Partition function of an Ising spin glass on the Heawood graph

Spins σ = ±1 on sites a to n have H = −ΣJσσ′ over 21 bonds.
J = 1: af, an, bc, bk, cd, ch, dm, ef, gl, hi, in, jk, lm
J = −1: ab, de, ej, fg, gh, ij, kl, mn
Bound ln Z at kT = 2.

Bounds are rounded outwards (lower ones down, upper ones up), and the gaps between them come from the printed numbers.

As a trial state, keep only the tree af, an, bc, bk, cd, de, ef, ej, gh, gl, hi, in, mn. Correlations multiply along it, with t = tanh(1/2) = 0.4621, so the other bonds' J⟨σσ⟩ are: ab via fedc, t⁵; ch via defani, −t⁷; dm via efan, t⁵; fg via anih, t⁵; ij via nafe, t⁵; jk via edcb, t⁵; kl via bcdefanihg, −t¹¹; lm via ghin, t⁵. Gibbs–Bogoliubov adds (6t⁵ − t⁷ − t¹¹)/T to 14 ln 2 + 13 ln cosh(1/2), so ln Z ≥ 11.326. Retuning the tree's correlations gives 11.349, with af moving most, to 0.57.

If a random tree contains each bond with probability ρ, then H is the mean of tree models with couplings J/ρ, and convexity bounds ln Z from above. With the two trees
ab, an, bk, cd, de, ef, ej, fg, gl, hi, in, lm, mn
af, an, bc, cd, ch, de, dm, ef, gh, ij, in, jk, kl
equally likely, ln Z ≤ 14 ln 2 + 8 ln cosh(1) + 5 ln cosh(1/2) ≤ 13.775. Over all 50,421 spanning trees, ρ is the effective resistance: 13/21 on every bond. That gives 13.551.

Any n sites can hold Σρ ≤ n − 1, and within that limit the best ρ evens out |J|/ρ. The densest part is the whole graph, with Σ|J| = 21 for 13 tree bonds. So ln Z ≤ 14 ln 2 + 13 ln cosh(21/26) ≤ 13.551, whatever the signs.

Splitting Z by the relative signs of some spins merges them into one, which feels the sum of their fields. Each line bounds one branch's ln Z with its own best ρ, after any constant ΣJσσ′/T among the merged spins.
a = c: field d + f + h + n; 13 ln 2 + 11 ln cosh(9/11) + ln cosh(1/2) ≤ 12.4632
a = −c: field −2b − d + f − h + n; 13 ln 2 + ln cosh(1) + 11 ln cosh(19/22) ≤ 13.1200
a = c = g: field d + l + n; 12 ln 2 + 8 ln cosh(3/4) + 3 ln cosh(1/2) ≤ 10.7443
a = c = −g: field d + 2f + 2h − l + n; 12 ln 2 + 2 ln cosh(1) + 8 ln cosh(7/8) + ln cosh(1/2) ≤ 12.0421
a = −c = g: field −2b − d − 2h + l + n; 12 ln 2 + 2 ln cosh(1) + 8 ln cosh(7/8) + ln cosh(1/2) ≤ 12.0421
a = −c = −g: field −2b − d + 2f − l + n; 12 ln 2 + 2 ln cosh(1) + 8 ln cosh(7/8) + ln cosh(1/2) ≤ 12.0421
a = c = g = m: field 2d + 2l; 11 ln 2 + 2 ln cosh(1) + 3 ln cosh(2/3) + 5 ln cosh(1/2) ≤ 9.716
a = c = g = −m: field 2n; 11 ln 2 + ln cosh(1) + 9 ln cosh(1/2) ≤ 9.140
a = c = −g = m: field 2d + 2f + 2h; 11 ln 2 + 4 ln cosh(1) + 2 ln cosh(3/4) + 4 ln cosh(1/2) ≤ 10.357
a = c = −g = −m: field 2f + 2h − 2l + 2n; 11 ln 2 + 5 ln cosh(1) + 3 ln cosh(5/6) + 2 ln cosh(1/2) ≤ 10.974
a = −c = g = m: field −2b − 2h + 2l; 11 ln 2 + 4 ln cosh(1) + 2 ln cosh(3/4) + 4 ln cosh(1/2) ≤ 10.357
a = −c = g = −m: field −2b − 2d − 2h + 2n; 11 ln 2 + 5 ln cosh(1) + 3 ln cosh(5/6) + 2 ln cosh(1/2) ≤ 10.974
a = −c = −g = m: field −2b + 2f; 11 ln 2 + 2 ln cosh(1) + 3 ln cosh(2/3) + 5 ln cosh(1/2) ≤ 9.716
a = −c = −g = −m: field −2b − 2d + 2f − 2l + 2n; 11 ln 2 + 9 ln cosh(1) + ln cosh(1/2) ≤ 11.649
The table sums Z over these branches and those of further splits, giving each its own retuned tree for the lower bound. The spins are picked greedily for the upper bound, in an untimed search. Gaps are relative to ln Z − 14 ln 2, which by enumeration is 2.522.
spins merged | ln Z ≥ | ln Z ≤ | gap | time
ac | 11.551 | 13.538 | 79% | 0.2 s
acg | 11.803 | 13.228 | 57% | 0.2 s
acgm | 12.043 | 12.727 | 27% | 0.3 s
acgmk | 12.094 | 12.671 | 23% | 0.5 s
acgmki | 12.188 | 12.384 | 7.8% | 0.5 s
acgmkie | 12.225 | 12.226 | 0.040% | 0.2 s

Of 28 rings of 6 bonds, 14 are frustrated. Enumeration gives the levels −17 (×2), −15 (×12), −13 (×44), −11 (×152), … and ln Z = 12.226. Bethe's choice ρ = 1 gives 12.226. At other temperatures, without branching, ln Z is bounded as follows.
T | tree ≥ | exact | reweighted ≤
8 | 9.80 | 9.87 | 9.97
4 | 10.10 | 10.35 | 10.74
1 | 18.24 | 18.61 | 22.20
1/2 | 34.77 | 34.80 | 42.72